Spectral gap of a quantum graph with 13 vertices and 14 wires

The wires are AB, BE, CJ, EF, EH, HJ, HL of length 1; FG, FI of length 2; AC, AD, BK, CE, JM of length 4. The Hamiltonian is −d²/dx², with ψ continuous and outgoing slopes that add up to zero at each vertex, so λ₁ = 0. Bound the gap λ₂. How far does it rise when two vertices are merged?

Bounds are rounded outwards (lower ones down, upper ones up). Percentages and ratios come from the printed bounds.

Cutting AD, BK, EF, FG, FI, HL or JM disconnects the graph, so rearrangement compares it only with an interval of the same length 31 (Nicaise): λ₂ ≥ π²/961 ≥ 0.0102.

From above, take ψ linear on each wire, with A = −5, B = −3, C = 3, D = −12, E = 1, F = 2, G = 2, H = 3, I = 2, J = 5, K = −8, L = 3, M = 12.

wire | ℓ | ∫ψ′² | ∫ψ | ∫ψ²
AB | 1 | 4 | −4 | 49/3
AC | 4 | 16 | −4 | 76/3
AD | 4 | 49/4 | −34 | 916/3
BE | 1 | 16 | −1 | 7/3
BK | 4 | 25/4 | −22 | 388/3
CE | 4 | 1 | 8 | 52/3
CJ | 1 | 4 | 4 | 49/3
EF | 1 | 1 | 3/2 | 7/3
EH | 1 | 4 | 2 | 13/3
FG | 2 | 0 | 4 | 8
FI | 2 | 0 | 4 | 8
HJ | 1 | 4 | 4 | 49/3
HL | 1 | 0 | 3 | 9
JM | 4 | 49/4 | 34 | 916/3
all | 31 | 323/4 | −1/2 | 2597/3

With its mean removed, λ₂ ≤ (323/4)/(2597/3 − (−1/2)²/31) = 30039/322025 ≤ 0.09329.

On all such functions, ∫ψ′² − 0.09∫ψ² has the diagonal (1.23, 2.07, 1.23, 0.13, 3.04, 1.85, 0.44, 2.91, 0.44, 2.07, 0.13, 0.97, 0.13) and the off-diagonals −1.015 for ℓ = 1, −0.53 for ℓ = 2 and −0.31 for ℓ = 4. Of its pivots 1.23, 1.23, 1.10, −0.017, 6.36, 1.69, 0.274, 2.72, 0.170, 1.35, 0.136, 0.436, 0.014, one is negative, so these functions' gap exceeds 0.09. The rest of a general ψ vanishes at the vertices, adds its energy without a cross term, and costs at least π²/16. By Cauchy–Schwarz, 1/λ₂ ≤ 1/0.09 + 16/π², so λ₂ ≥ 0.07854. Dividing the wires into equal elements, the same two arguments give:

length | nodes | lower | upper | width/upper | time
1 | 30 | 0.08342 | 0.08414 | 0.86% | 2 ms
1/2 | 61 | 0.08352 | 0.08371 | 0.23% | 3 ms
1/4 | 123 | 0.083548 | 0.083593 | 0.054% | 10 ms
1/8 | 247 | 0.083554 | 0.083566 | 0.014% | 50 ms

On a wire of length ℓ, a solution of energy k² is fixed by its end values, which allows an exact count. The number of levels below k² is Σ⌊kℓ/π⌋ plus the number of negative Gaussian pivots of the vertex matrix with diagonal Σ cot kℓ and off-diagonals −1/sin kℓ.

Here every kℓ is below π, so only the pivots count.

k | pivots, A to M | count
0.28906 | 4.24, 4.26, 3.77, −0.092, 17.1, 5.71, 0.946, 9.22, 0.566, 4.48, 0.457, 1.45, 1.0×10⁻⁵ | 1
0.28907 | 4.24, 4.26, 3.77, −0.092, 17.0, 5.71, 0.946, 9.22, 0.566, 4.48, 0.457, 1.45, −0.00013 | 2

The count alone gives 0.0835556 ≤ λ₂ ≤ 0.0835615, and its lower bound is 8.2 times the first one.

Merging is one constraint, so the new gap lies between λ₂ and λ₃. The same count gives λ₃ ≤ 0.1129, and is repeated for eight of the 78 pairs, starting where the trial ψ differs most.

merged | trial ψ at its vertices | new λ₂ ≥ | new λ₂ ≤ | change of midpoint
D with M | −12, 12 | 0.11232 | 0.11233 | +34%
D with E | −12, 1 | 0.094532 | 0.094533 | +13%
I with K | 2, −8 | 0.088671 | 0.088672 | +6.1%
A with D | −5, −12 | 0.090101 | 0.090102 | +7.8%
B with I | −3, 2 | 0.086569 | 0.086570 | +3.6%
C with J | 3, 5 | 0.087195 | 0.087196 | +4.4%
F with H | 2, 3 | 0.084310 | 0.084311 | +0.90%
H with L | 3, 3 | 0.083573 | 0.083575 | +0.02%

Among these, the largest rise is 34%, for D with M.